An exciton in a square quantum well in a magnetic field

An electron and a hole with m_h/m_e = 1.5 lie between hard walls at z = 0 and 1.5. With p their relative momentum in the plane and r their distance, H = ½(p + A)² − 0.3∂²/∂z_e² − 0.2∂²/∂z_h² − 1/r, and A = 0.25(−y, x), in effective atomic units. In the continuum, enclose E, the lowest level with L_z = 0 that is even about the midplane, measured from (2/9)π² + 0.25.

Bounds are rounded outwards (lower ones down, upper ones up), with the costs Δ rounded down, and θ and the lowest K up. Percentages come from the printed bounds, and the one after “at most” is rounded up.

With ρ the distance in the plane, 1/r ≤ 1/ρ, and dropping the diamagnetic term gives the two-dimensional level n = 1/2, E ≥ −2 − 0.25, the last term being B(L_z − 1)/2.

Subband n is sin(nπz/1.5). The next six pairs of electron and hole subbands of even parity, (2, 2), (1, 3), (3, 1), (2, 4), (3, 3) and (1, 5), cost 3, 16/5, 24/5, 39/5, 8 and 48/5 times (2/9)π² more than the lowest, or at least Δ = 6.57, 7.01, 10.5, 17.1, 17.5 and 21. Hydrogen's ground state and the diamagnetic inequality give ⟨1/r⟩ ≤ √(2⟨K⟩) for the whole kinetic energy K. The ratio of that bound to K's excess over the threshold falls as K grows. So in the higher subbands it is greatest at their lowest K, about 9.03, where it's √18.06/6.57 ≤ θ = 0.65. So 0.35Δ is left after the attraction. Let V(ρ) be the elements of 1/r from the lowest subband, with V₁ the diagonal one. Keeping that subband alone, the planar well of depth V₁ bounds E from above. Completing a square with each higher subband's remaining cost gives the deeper well W = V₁ + ΣV²/(0.35Δ), which bounds it from below. The table shows three of the V. Its W sums five, unrounded, and charges the rest of the variance to the sixth Δ.
ρ | 1/ρ | V₁ | V to (2, 2) | V to (1, 3) | V to (3, 1) | variance of 1/r | W | 0.66/ρ + 0.41 + 0.03125ρ²
0.06 | 16.7 | 5.35 | 2.1 | −1.1 | −1.1 | 18 | 9.77 | 11.4
0.09 | 11.1 | 4.56 | 1.6 | −0.86 | −0.86 | 8.7 | 6.90 | 7.74
0.1 | 10.0 | 4.36 | 1.5 | −0.80 | −0.80 | 7.1 | 6.31 | 7.01
0.2 | 5.00 | 3.09 | 0.81 | −0.44 | −0.44 | 1.5 | 3.57 | 3.71
0.3 | 3.33 | 2.42 | 0.49 | −0.27 | −0.27 | 0.47 | 2.59 | 2.61
0.4 | 2.50 | 1.99 | 0.32 | −0.18 | −0.18 | 0.19 | 2.06 | 2.07
0.7 | 1.43 | 1.28 | 0.11 | −0.064 | −0.064 | 0.022 | 1.29 | 1.37
1 | 1.00 | 0.942 | 0.050 | −0.029 | −0.029 | 0.0042 | 0.943 | 1.10
2 | 0.500 | 0.491 | 0.0081 | −0.0047 | −0.0047 | 1.1e-4 | 0.491 | 0.865
The last column is proved to exceed W, so E ≥ −0.25 − 0.41 − 0.66²/(2·0.5²) ≥ −1.54. The mean squared separation along z is 2.25·(1/6 − 1/π²) ≈ 0.147, so far out V₁ ≈ 1/ρ − 0.0735/ρ³.

Fine staircases put V₁'s level between −1.121 and −1.114, so E ≤ −1.114. All the V² add up to the variance of 1/r in the lowest subband, so W's sum can stop after a few terms, with the remainder charged to the next Δ:
terms | next Δ | lower | gap/binding | seconds
0 | 6.57 | −1.643 | 47% | 0.6
1 | 7.01 | −1.604 | 44% | 0.6
2 | 10.5 | −1.452 | 30% | 0.6
3 | 17.1 | −1.366 | 23% | 0.5
5 | 21 | −1.348 | 21% | 0.6
So one subband misses at most 22% of the binding energy, which is taken at the upper bound. The staircases' own error is 3.0% of the last gap.

The one-subband state has ⟨ρ⟩ ≈ 0.857 and ⟨V₁⟩ ≈ 1.46, and ⟨V²⟩/Δ is 0.18/6.57 ≈ 0.027 for (2, 2), 0.052/7.01 ≈ 0.0074 for (1, 3), 0.052/10.5 ≈ 0.0050 for (3, 1), 0.020/17.1 ≈ 0.0012 for (2, 4) and 0.081/17.5 ≈ 0.0046 for (3, 3) (uncertified).

Scaling the width, with each E measured from its own subband:
width | θ | lower | upper | gap/binding
0.45 | 0.2 | −1.5999 | −1.5805 | 1.2%
0.9 | 0.39 | −1.3779 | −1.3165 | 4.7%
1.2 | 0.52 | −1.320 | −1.202 | 9.8%
1.5 | 0.65 | −1.348 | −1.114 | 21%
1.8 | over 0.75 | not tried | – | –